Local energies for a lattice exciton on a graph of five sites and seven bonds

The bonds ⟨ij⟩ are 1–2, 1–3, 1–4, 2–3, 2–4, 3–4, 4–5. An electron hops with amplitude −t and a hole with −t′. They have energy U on the same site and V on bonded sites. Enclose the lowest eigenvalue E₀ for
  (a) t = 1 on 4–5 and 2 elsewhere; t′ = 2 on 1–2, 1–3, 2–3 and 1 elsewhere; U = −3; V = 0
  (b) t = 3; t′ = 2; U = −8; V = −1

Bounds are rounded outwards (lower ones down, upper ones up). Percentages come from the rounded numbers as printed.

(a) Let ψ depend on the particles' sites, in the order named. No off-diagonal element is positive, so by Perron–Frobenius some ground state is nonnegative and has every symmetry. Up to the site permutations (1 2 3) and (1 2), the amplitudes (with their weights) are ψ₁ on [1,1] (3), ψ₂ on [1,2] (6), ψ₃ on [1,4] (3), ψ₄ on [1,5] (3), ψ₅ on [4,1] (3), ψ₆ on [4,4] (1), ψ₇ on [4,5] (1), ψ₈ on [5,1] (3), ψ₉ on [5,4] (1), ψ₁₀ on [5,5] (1). The weight w counts the configurations that share an amplitude. H is symmetric for the squared norm Σ wψ², and ⟨H⟩ = Σ wψ(Hψ)/Σ wψ². On the amplitudes, H acts as
  (Hψ)₁ = −3ψ₁ − 8ψ₂ − ψ₃ − 2ψ₅
  (Hψ)₂ = −4ψ₁ − 4ψ₂ − ψ₃ − 2ψ₅
  (Hψ)₃ = −ψ₁ − 2ψ₂ − 4ψ₃ − ψ₄ − 2ψ₆
  (Hψ)₄ = −ψ₃ − 4ψ₄ − 2ψ₇
  (Hψ)₅ = −2ψ₁ − 4ψ₂ − 4ψ₅ − ψ₆ − ψ₈
  (Hψ)₆ = −6ψ₃ − 3ψ₅ − 3ψ₆ − ψ₇ − ψ₉
  (Hψ)₇ = −6ψ₄ − ψ₆ − ψ₁₀
  (Hψ)₈ = −ψ₅ − 4ψ₈ − ψ₉
  (Hψ)₉ = −ψ₆ − 3ψ₈ − ψ₁₀
  (Hψ)₁₀ = −ψ₇ − ψ₉ − 3ψ₁₀
The row sums are −14, −11, −10, −7, −12, −14, −8, −6, −5, −5, so E₀ ≥ −14 (Gershgorin).

For any positive ψ, the lowest level is a weighted average of the entry-by-entry ratios Hψ/ψ, as the overlap of ψ with that nonnegative ground state shows. So the least ratio is a lower bound (Barta), while ⟨H⟩ is an upper bound. ψ = (5, 4, 3, 1, 4, 4, 1, 1, 1, 1) gives Hψ = (−58, −47, −34, −9, −47, −44, −11, −9, −8, −5), with ratios of about −11.6, −11.75, −11.33, −9, −11.75, −11, −11, −9, −8, −5. The least gives E₀ ≥ −47/4 = −11.75, and ⟨H⟩ = (−870 − 1128 − 306 − 27 − 564 − 176 − 11 − 27 − 8 − 5)/(75 + 96 + 27 + 3 + 48 + 16 + 1 + 3 + 1 + 1) = −3122/271 ≤ −11.5202.

ψ = (78, 63, 42, 8, 62, 53, 9, 10, 8, 2) gives Hψ = (−904, −730, −486, −92, −719, −614, −103, −110, −85, −23), with ratios of about −11.59, −11.59, −11.57, −11.5, −11.60, −11.58, −11.44, −11, −10.625, −11.5. The least gives E₀ ≥ −719/62 ≥ −11.5968, and ⟨H⟩ = (−211536 − 275940 − 61236 − 2208 − 133734 − 32542 − 927 − 3300 − 680 − 46)/(18252 + 23814 + 5292 + 192 + 11532 + 2809 + 81 + 300 + 64 + 4) ≤ −11.5840.

Hence −11.5968 ≤ E₀ ≤ −11.5840, a gap of 0.15% of the trial energy's depth below the best unsymmetrized configuration (at −3). Numerically (uncertified) E₀ ≈ −11.5844, so the lower bound has 97% of the slack.

(b) Now
  (Hψ)₁ = −8ψ₁ − 10ψ₂ − 2ψ₃ − 3ψ₅
  (Hψ)₂ = −5ψ₁ − 6ψ₂ − 2ψ₃ − 3ψ₅
  (Hψ)₃ = −2ψ₁ − 4ψ₂ − 7ψ₃ − 2ψ₄ − 3ψ₆
  (Hψ)₄ = −2ψ₃ − 6ψ₄ − 3ψ₇
  (Hψ)₅ = −3ψ₁ − 6ψ₂ − 5ψ₅ − 2ψ₆ − 3ψ₈
  (Hψ)₆ = −9ψ₃ − 6ψ₅ − 8ψ₆ − 2ψ₇ − 3ψ₉
  (Hψ)₇ = −9ψ₄ − 2ψ₆ − ψ₇ − 3ψ₁₀
  (Hψ)₈ = −3ψ₅ − 4ψ₈ − 2ψ₉
  (Hψ)₉ = −3ψ₆ − 6ψ₈ − ψ₉ − 2ψ₁₀
  (Hψ)₁₀ = −3ψ₇ − 2ψ₉ − 8ψ₁₀
The row sums are −23, −16, −18, −11, −19, −28, −15, −9, −12, −13, so E₀ ≥ −28.

ψ = (4, 3, 3, 1, 3, 5, 2, 1, 2, 1) gives Hψ = (−77, −53, −58, −18, −58, −95, −24, −17, −25, −18), with ratios of about −19.25, −17.67, −19.33, −18, −19.33, −19, −12, −17, −12.5, −18. The least gives E₀ ≥ −58/3 ≥ −19.3334, and ⟨H⟩ = (−924 − 954 − 522 − 54 − 522 − 475 − 48 − 51 − 50 − 18)/(48 + 54 + 27 + 3 + 27 + 25 + 4 + 3 + 4 + 1) = −1809/98 ≤ −18.4591.

ψ = (13, 9, 10, 3, 10, 16, 4, 3, 4, 2) gives Hψ = (−244, −169, −186, −50, −184, −298, −69, −50, −74, −36), with ratios of about −18.77, −18.78, −18.6, −16.67, −18.4, −18.625, −17.25, −16.67, −18.5, −18. The least gives E₀ ≥ −169/9 ≥ −18.7778, and ⟨H⟩ = (−9516 − 9126 − 5580 − 450 − 5520 − 4768 − 276 − 450 − 296 − 72)/(507 + 486 + 300 + 27 + 300 + 256 + 16 + 27 + 16 + 4) ≤ −18.5941.

Hence −18.7778 ≤ E₀ ≤ −18.5941, a gap of 1.7% of the trial energy's depth below the best unsymmetrized configuration (at −8). Numerically E₀ ≈ −18.6091, so the lower bound has 92% of the slack.